Two-electron density-matrix bounds for triplet RuF₆, (12e, 10o)

The model geometry, chosen for the triplet, is Oh, with these bond lengths in Å: each Ru–F 1.82. H is the Coulomb Hamiltonian of 12 electrons in the 10 natural orbitals of a ³B₂g CASSCF/def2-SVP (core potential on Ru) solution, with 29 inner orbitals (8 ag, 1 b₁g, 1 b₂g, 1 b₃g, 6 b₁u, 6 b₂u, 6 b₃u) kept full. This finite model is defined by its integrals in double precision, and its lower bounds say nothing about the continuum.

Orbitals (D2h labels; main atomic weights):
1 (b₁g): π(Ru–F2, Ru–F5); F2/F5 2p 66%, Ru 4d 25%
2 (b₃g): π(Ru–F); F2/F5 2p 60%, Ru 4d 26%
3 (ag): σ(Ru–F); Ru 4d 33%, F2/F5 2p 32%, F1/F4 2p 18%
4 (ag): σ(Ru–F); Ru 4d 37%, F1/F4 2p 36%
5 (b₂g): π(Ru–F1, Ru–F4); F1/F4 2p 61%, Ru 4d 33%
6 (b₃g): π*(Ru–F); Ru 4d 71%, F2/F5 2p 18%
7 (b₁g): π*(Ru–F); Ru 4d 70%, F2/F5 2p 17%
8 (b₂g): π*(Ru–F); Ru 4d 62%, F1/F4 2p 23%
9 (ag): σ*(Ru–F); Ru 4d 54%, F1/F4 2p 22%
10 (ag): σ*(Ru–F); Ru 4d 50%, F3/F6 2p 21%

The determinant Φ with occupations |2222211000⟩ and unpaired spins up lies at −689.9413 hartree. E is H's lowest triplet eigenvalue, in millihartree (mEh) from there, and −E will be called the correlation energy. How closely does each positivity condition bound E, and what does it forbid?

Energy bounds are rounded outwards (lower ones down, upper ones up). The gaps and percentages that follow come from the printed numbers, and are rounded down where marked ≥.

⟨H⟩ is linear in the one- and two-electron density matrices (the moments), so its minimum under conditions that every state obeys is a lower bound, here certified in interval arithmetic. The minimizing moments are called the optimum. With annihilators a, occupations n = a†a and their total N, ⟨B†B⟩ ≥ 0 for any linear combination B of monomials aa (D), a†a† (Q) or a†a (G). For aaa (T1) or a†aa (T2), the three-electron terms cancel in ⟨B†B + BB†⟩ ≥ 0. T2′ is ⟨B†B + CC†⟩ ≥ 0, where C is of type a†aa and B adds single annihilators to it. The moments are averaged over the triplet (Ψ's below, too), and obey the sum rules ⟨S²⟩ = 2 and ⟨X(N − 12)⟩ = 0 for X = 1 or a†a. So the 12 electrons form 20 singlet and 46 triplet pairs, and the 8 holes 9 and 19. The 722 distinct moments fill blocks of these sizes.
operators | Ag | B₁g | B₂g | B₃g
D, Q, spin 0 | 19 | 12 | 12 | 12
D, Q, spin 1 | 9 | 12 | 12 | 12
G, spin 0 | 28 | 24 | 24 | 24
G, spin 1 | 28 | 24 | 24 | 24
T1, spin 1/2 | 84 | 82 | 82 | 82
T1, spin 3/2 | 24 | 32 | 32 | 32
T2, spin 1/2 | 256 | 248 | 248 | 248
T2, spin 3/2 | 108 | 114 | 114 | 114

H couples Φ by V = 104 mEh to a function with occupations |2222011200⟩ that lies Δ = 687 above it, so those two alone reach about Δ/2 − √(V² + Δ²/4) = −15. Full CI (5,220 ³B₂g functions) gives a state Ψ with the leading weights |2222211000⟩ 0.909, |2222011200⟩ 0.013, |2222111100⟩ 0.0096, |2221111110⟩ 0.0096, |2211211011⟩ 0.0053, |2212111101⟩ 0.0052 and occupations 1.984, 1.983, 1.965, 1.959, 1.936, 1.013, 1.013, 0.068, 0.044, 0.034. Another triplet lies only about 25 mEh higher, so an optimum may resemble a mixture of states more than Ψ. Ψ proves E ≤ −105.784 and is numerically exact, so a lower bound's gap to that is its own slack. Among cheaper upper bounds, CISD (211 functions) gives −93.8, CISDT (1,134 functions) gives −100.2 and CISDTQ (2,932 functions) gives −104.39, with excitations counted by orbital occupations.

In the ladder, Pauli caps each spin orbital at one electron. An eigenvalue is the least value of a condition's mean square over B with coefficients of norm 1, and the last column has those below −10⁻⁵ of the next two conditions, at each optimum.
conditions | E ≥ | gap | gap over −E | seconds | eigenvalues
D | −5620 | 5514.216 | 5213% | 0.1 | Q −4.7, G −28
D+Pauli | −5092 | 4986.216 | 4714% | 0.1 | Q −1.0, G −9.1
DQ | −936 | 830.216 | 785% | 0.2 | G −1.9, T1 −0.30
DG | −153.1 | 47.316 | 45% | 0.2 | Q −0.084, T1 −0.072
DQG | −128.2 | 22.416 | 21% | 0.3 | T1 −0.021, T2 −0.017
DQG+T1 | −119.24 | 13.456 | 13% | 0.8 | T2 −0.010, T2′ −0.015
DQG+T2 | −114.58 | 8.796 | 8.3% | 6.4 | T1 −0.0085, T2′ −0.0078
DQG+T1+T2 | −113.40 | 7.616 | 7.2% | 7.8 | T2′ −0.0064
DQG+T1+T2′ | −107.450 | 1.666 | 1.6% | 9.0 | –

D alone lets orbital 4 [σ(Ru–F)] hold 5.32 electrons, and Pauli closes 9.6% of the D gap.

The D+Pauli optimum violates Q, for example on orbital 2 [π(Ru–F)]. For B = a†₂↑a†₂↓, B†B = (1−n₂↑)(1−n₂↓) = 1 − n₂↑ − n₂↓ + n₂↑n₂↓ has the rounded mean 0.000 in Ψ, but −0.980 in that optimum. In all, Q closes 83% of the D+Pauli gap. Imposing this inequality alone gives E ≥ −5084, or 0.2% of the gain from Q.

The DQ optimum violates G, for example on orbitals 9, 10 [σ*(Ru–F)]. For B = a†₁₀↑a₉↑, B†B = n₉↑(1−n₁₀↑) = n₉↑ − n₉↑n₁₀↑ has the mean 0.021 in Ψ, but −0.608 in that optimum. In all, G closes 97% of the DQ gap. Imposing this inequality alone gives E ≥ −930, or 0.7% of the gain from G. All of G on these 2 orbitals gives E ≥ −930, or 0.7% of that gain.

The DG optimum violates Q, for example on orbitals 1 [π(Ru–F2, Ru–F5)] and 7 [π*(Ru–F)]. Take B₁ = a†₇↑a†₇↓ and B₂ = a†₁↑a†₁↓.
rounded mean of | Ψ | DG
B₁†B₁ = (1−n₇↑)(1−n₇↓) = 1 − n₇↑ − n₇↓ + n₇↑n₇↓ | 0.002 | 0.173
B₂†B₂ = (1−n₁↑)(1−n₁↓) = 1 − n₁↑ − n₁↓ + n₁↑n₁↓ | 0.000 | 0.006
B₁†B₂ = a₇↓a₇↑a†₁↑a†₁↓ = a†₁↑a†₁↓a₇↓a₇↑ | 0.000 | −0.104
In the last column the cross term's size exceeds the Cauchy–Schwarz limit √(0.173×0.006) = 0.032. For B = B₁ + 2B₂, ⟨B†B⟩ = 0.173 + 4×0.006 − 4×0.104 = −0.219, against 0.002 in Ψ. In all, Q closes 53% of the DG gap. Imposing this 2×2 block alone gives E ≥ −151.3, or 7.2% of the gain from Q. All of Q on these 2 orbitals gives E ≥ −149.3, or 15% of that gain.

The DQG optimum violates T1, for example on orbitals 5 [π(Ru–F1, Ru–F4)] and 8 [π*(Ru–F)]. For B = a₈↓a₈↑a₅↑ (braces are anticommutators), {B†, B} = n₅↑n₈↑n₈↓ + (1−n₅↑)(1−n₈↑)(1−n₈↓) = 1 − n₅↑ − n₈↑ − n₈↓ + n₅↑n₈↑ + n₅↑n₈↓ + n₈↑n₈↓ has the mean 0.001 in Ψ, but −0.016 in that optimum. In all, T1 closes 40% of the DQG gap. Imposing this inequality alone gives E ≥ −127.6, or 6.7% of the gain from T1. All of T1 on these 2 orbitals gives E ≥ −127.6, or 6.7% of that gain.

The DQG optimum violates T2, for example on orbitals 3 [σ(Ru–F)], 6 [π*(Ru–F)] and 10 [σ*(Ru–F)]. For B = a†₆↓a₁₀↑a₃↑, {B†, B} = n₃↑(1−n₆↓)n₁₀↑ + (1−n₃↑)n₆↓(1−n₁₀↑) = n₆↓ − n₃↑n₆↓ + n₃↑n₁₀↑ − n₆↓n₁₀↑ has the mean 0.004 in Ψ, but −0.005 in that optimum. In all, T2 closes 61% of the DQG gap. Imposing this inequality alone gains next to nothing. All of T2 on these 3 orbitals gains next to nothing.

The DQG+T1 optimum violates T2, for example on orbitals 3, 4 [σ(Ru–F)] and 9, 10 [σ*(Ru–F)]. Take B₁ = a†₁₀↓a₉↑a₃↑, B₂ = a†₃↓a₄↑a₃↑ and B₃ = a†₉↓a₁₀↑a₃↑.
rounded mean of | Ψ | DQG+T1
{B₁†, B₁} = n₃↑n₉↑(1−n₁₀↓) + (1−n₃↑)(1−n₉↑)n₁₀↓ = n₁₀↓ + n₃↑n₉↑ − n₃↑n₁₀↓ − n₉↑n₁₀↓ | 0.02028 | 0.02114
{B₂†, B₂} = n₃↑(1−n₃↓)n₄↑ + (1−n₃↑)n₃↓(1−n₄↑) | 0.01043 | 0.00972
{B₃†, B₃} = n₃↑(1−n₉↓)n₁₀↑ + (1−n₃↑)n₉↓(1−n₁₀↑) | 0.00369 | 0.00089
{B₁†, B₂} = [n₃↑ + (1−n₃↑)]a†₃↓a†₉↑a₁₀↓a₄↑ = a†₃↓a†₉↑a₁₀↓a₄↑ | 0.00925 | 0.00859
{B₁†, B₃} = −[n₃↑ + (1−n₃↑)]a†₉↑a†₉↓a₁₀↓a₁₀↑ = −a†₉↑a†₉↓a₁₀↓a₁₀↑ | −0.00284 | −0.00353
{B₂†, B₃} = [n₃↑ + (1−n₃↑)]a†₄↑a†₉↓a₁₀↑a₃↓ = a†₄↑a†₉↓a₁₀↑a₃↓ | 0.00049 | 0.00088
For B = B₁ − B₂ + 3B₃, the last column gives ⟨B†B + BB†⟩ = 0.02114 + 0.00972 + 9×0.00089 − 2×0.00859 − 6×0.00353 − 6×0.00088 = −0.00477, against 0.02544 in Ψ. In all, T2 closes 43% of the DQG+T1 gap. Imposing this 3×3 block alone gains next to nothing. All of T2 on these 4 orbitals gives E ≥ −119.12, or 2.1% of the gain from T2.

T2′ closes 78% of the DQG+T1+T2 gap. Its eigenvalue −0.0064 at that optimum belongs to B = 0.85 a₅↑ − 0.14 n₇↑a₅↑ − 0.14 n₈↑a₅↑ − 0.13 n₇↓a₅↑ − 0.12 n₅↓a₅↑ + …

The optima's moments, here and above, are uncertified. In this selection, n with no arrow counts both spins, and S is an orbital's spin.
rounded mean of | Ψ | DQG+T1+T2′ | DQG+T1 | DQG | DQ
n₁ | 1.984 | 1.983 | 1.978 | 1.975 | 1.636
n₂ | 1.983 | 1.982 | 1.977 | 1.974 | 1.618
n₃ | 1.965 | 1.963 | 1.962 | 1.957 | 1.655
n₄ | 1.959 | 1.957 | 1.955 | 1.949 | 1.646
n₅ | 1.936 | 1.934 | 1.932 | 1.922 | 1.631
n₆ | 1.013 | 1.005 | 0.971 | 0.954 | 1.053
n₇ | 1.013 | 1.005 | 0.963 | 0.952 | 1.027
n₈ | 0.068 | 0.087 | 0.168 | 0.217 | 1.018
n₉ | 0.044 | 0.046 | 0.054 | 0.054 | 0.355
n₁₀ | 0.034 | 0.036 | 0.040 | 0.046 | 0.361
a†₈↑a†₈↓a₅↓a₅↑ | −0.112 | −0.112 | −0.119 | −0.123 | 0.000
a†₉↑a†₉↓a₄↓a₄↑ | −0.069 | −0.071 | −0.086 | −0.085 | −0.313
a†₁₀↑a†₁₀↓a₃↓a₃↑ | −0.058 | −0.060 | −0.072 | −0.076 | −0.313
S₆·S₇ | 0.242 | 0.242 | 0.224 | 0.221 | 0.162
S₄·S₉ | −0.015 | −0.014 | −0.013 | −0.015 | −0.007

So −107.450 ≤ E ≤ −105.784. CISD provably holds at least 93.8/128.2 ≥ 73.1% of the correlation energy by DQG, and 93.8/107.450 ≥ 87.2% by DQG+T1+T2′.